Counting the bound states of the Debye-screened Cornell potential for charmonium

In the continuum in three dimensions, H = −0.625∇² + V(r), in GeV and GeV⁻¹, for two quarks of mass 1.6, with V(r) = −0.5e^(−0.2r)/r + (1 − e^(−0.2r)). For E = 1, 0.9 and 0.7, limit the number N(ℓ) of levels below E with angular momentum ℓ, and the total Σ(2ℓ + 1)N(ℓ).

Limits and their constants are rounded outwards to the digits shown (lower ones down, upper ones up), before being turned into whole counts. The tables' limits and the percentages come from the printed numbers.

In t = ln r, N(ℓ) counts the levels of −d²/dt² − q below −λ², where λ = ℓ + ½ and q = r²(E − V)/0.625. At E = 1, q = 0.8r(1 + 2r)e^(−0.2r), which peaks at r ≈ 9.8. As q ≤ 22.75 ≤ 5.5², only ℓ ≤ 4 can count (Hardy). Each nodal interval needs its own share of ∫q₊^p dt, where q₊ = max(q, 0) (Bargmann for p = 1, otherwise Glaser–Martin–Grosse–Thirring):
∫q₊ dt = 44, times 1/2, gives N ≤ 22.00/λ
∫q₊² dt = 684, times 3/16, gives N ≤ 128.3/λ³
∫q₊⁴ dt = 246621, times 945/8192, gives N ≤ 28450/λ⁷
∫√q₊ dt ≈ 14.186, times 2/π, gives N ≤ 9.04, as V is monotonic (Calogero–Cohn)
Solvable wells in t, with y ∝ r^b, give both limits. Morse's c + A(2y − y²) has ⌈(√A − √(λ² − c))/|b| − ½⌉ levels. Pöschl and Teller's c + Ay/(1 + y)² has ⌈(√(A + b²/4) − 2√(λ² − c))/b − ½⌉ levels. A negative count means none. Interval arithmetic proves:
(a) Aimed at ℓ = 3, y = √(r/9.8) allows q ≥ −51.79 + 74(2y − y²), so N ≥ ⌈16.704 − 2√(λ² + 51.79)⌉.
(b) Aimed at ℓ = 0, y = r/12 allows q ≥ −1.5 + 21(2y − y²), so N ≥ ⌈4.082 − √(λ² + 1.5)⌉.
(c) Aimed at ℓ = 3, y = (r/9.2)^(5/2) allows q ≤ 5.93 + 72y/(1 + y)², so N ≤ ⌈2.931 − 4√(λ² − 5.93)/5⌉ for λ² > 5.93.
(d) Aimed at ℓ = 0, y = (r/7.4)² allows q ≤ 0.19 + 120y/(1 + y)², so N ≤ ⌈5.000 − √(λ² − 0.19)⌉.
The table has the three integral limits that depend on λ, which are to be rounded down, and the lettered ones, which are to be rounded up. Then come the range that all the limits prove, Calogero and Cohn's included, and the true N from a validated node count.
ℓ | p=1 | p=2 | p=4 | (a) | (b) | (c) | (d) | proved | N
0 | 44.0 | 1030 | 3650000 | 2.27 | 2.75 | none | 4.76 | 3–5 | 4
1 | 14.7 | 38.1 | 1670 | 2.001 | 2.14 | none | 3.57 | 3–4 | 3
2 | 8.80 | 8.22 | 46.7 | 1.46 | 1.29 | 2.48 | 2.54 | 2–3 | 2
3 | 6.29 | 2.993 | 4.43 | 0.69 | 0.37 | 0.92 | 1.53 | 1 | 1
4 | 4.89 | 1.41 | 0.77 | −0.28 | −0.59 | −0.09 | 0.53 | 0 | 0
The total, 30, is bracketed by 3 + 9 + 10 + 7 = 29 and 5 + 12 + 15 + 7 = 39. For ℓ ≤ 4, Bargmann alone allows 204, and all the integrals 90. Numerically, as λ rises from ½, N drops at λ ≈ 1.164, 2.253, 3.295 and 4.298. These have Σλ ≈ 11.010 and Σλ³ ≈ 128.18, which are 50% and 99.9% of their Lieb–Thirring limits, 22.00 and 128.3.

At E = 0.9, q = 0.8r(1 + 2r)e^(−0.2r) − 0.16r², which peaks at r ≈ 6.3 and vanishes at 11.7. As q ≤ 13.1 ≤ 4.5², only ℓ ≤ 3 can count. The integrals are about 19.7942, 176.18, 21073 and 8.6174, so N ≤ 9.898/λ, 33.04/λ³, 2431/λ⁷ and 5.49.
(a) Aimed at ℓ = 2, y = r/6.3 allows q ≥ −6.1 + 19(2y − y²), so N ≥ ⌈3.858 − √(λ² + 6.1)⌉.
(b) Aimed at ℓ = 0, y = (r/6.3)^(5/4) allows q ≥ −0.5 + 12(2y − y²), so N ≥ ⌈2.271 − 4√(λ² + 0.5)/5⌉.
(c) Aimed at ℓ = 2, y = (r/5.7)³ allows q ≤ 3.16 + 44y/(1 + y)², so N ≤ ⌈1.767 − 2√(λ² − 3.16)/3⌉ for λ² > 3.16.
(d) Aimed at ℓ = 0, y = (r/5.2)² allows q ≤ 0.18 + 56y/(1 + y)², so N ≤ ⌈3.275 − √(λ² − 0.18)⌉.
ℓ | p=1 | p=2 | p=4 | (a) | (b) | (c) | (d) | proved | N
0 | 19.8 | 265 | 312000 | 1.33 | 1.57 | none | 3.02 | 2–4 | 2
1 | 6.60 | 9.79 | 143 | 0.96 | 0.94 | none | 1.84 | 1–2 | 2
2 | 3.96 | 2.12 | 3.99 | 0.34 | 0.19 | 0.60 | 0.82 | 1 | 1
3 | 2.83 | 0.78 | 0.38 | −0.43 | −0.59 | −0.24 | −0.19 | 0 | 0
The total, 13, is bracketed by 2 + 3 + 5 = 10 and 4 + 6 + 5 = 15.

At E = 0.7, q = 0.8r(1 + 2r)e^(−0.2r) − 0.48r², which peaks at r ≈ 3.8 and vanishes at 6.40. As q ≤ 5.3 ≤ 2.5², only ℓ ≤ 1 can count. The integrals are about 7.7005, 27.009, 521.04 and 5.4530, so N ≤ 3.851/λ, 5.065/λ³, 60.11/λ⁷ and 3.48.
(a) Aimed at ℓ = 1, y = (r/3.8)^(5/4) allows q ≥ −1.07 + 6.3(2y − y²), so N ≥ ⌈1.507 − 4√(λ² + 1.07)/5⌉.
(b) Aimed at ℓ = 0, y = (r/3.8)^(3/2) allows q ≥ −0.01 + 5.3(2y − y²), so N ≥ ⌈1.034 − 2√(λ² + 0.01)/3⌉.
(c) Aimed at ℓ = 0, y = r/3.8 allows q ≤ 5.3(2y − y²), so N ≤ ⌈1.803 − λ⌉.
ℓ | p=1 | p=2 | p=4 | (a) | (b) | (c) | proved | N
0 | 7.71 | 40.6 | 7700 | 0.58 | 0.69 | 1.31 | 1–2 | 1
1 | 2.57 | 1.51 | 3.52 | 0.04 | 0.03 | 0.31 | 1 | 1
The total, 4, is bracketed by 1 + 3 = 4 and 2 + 3 = 5.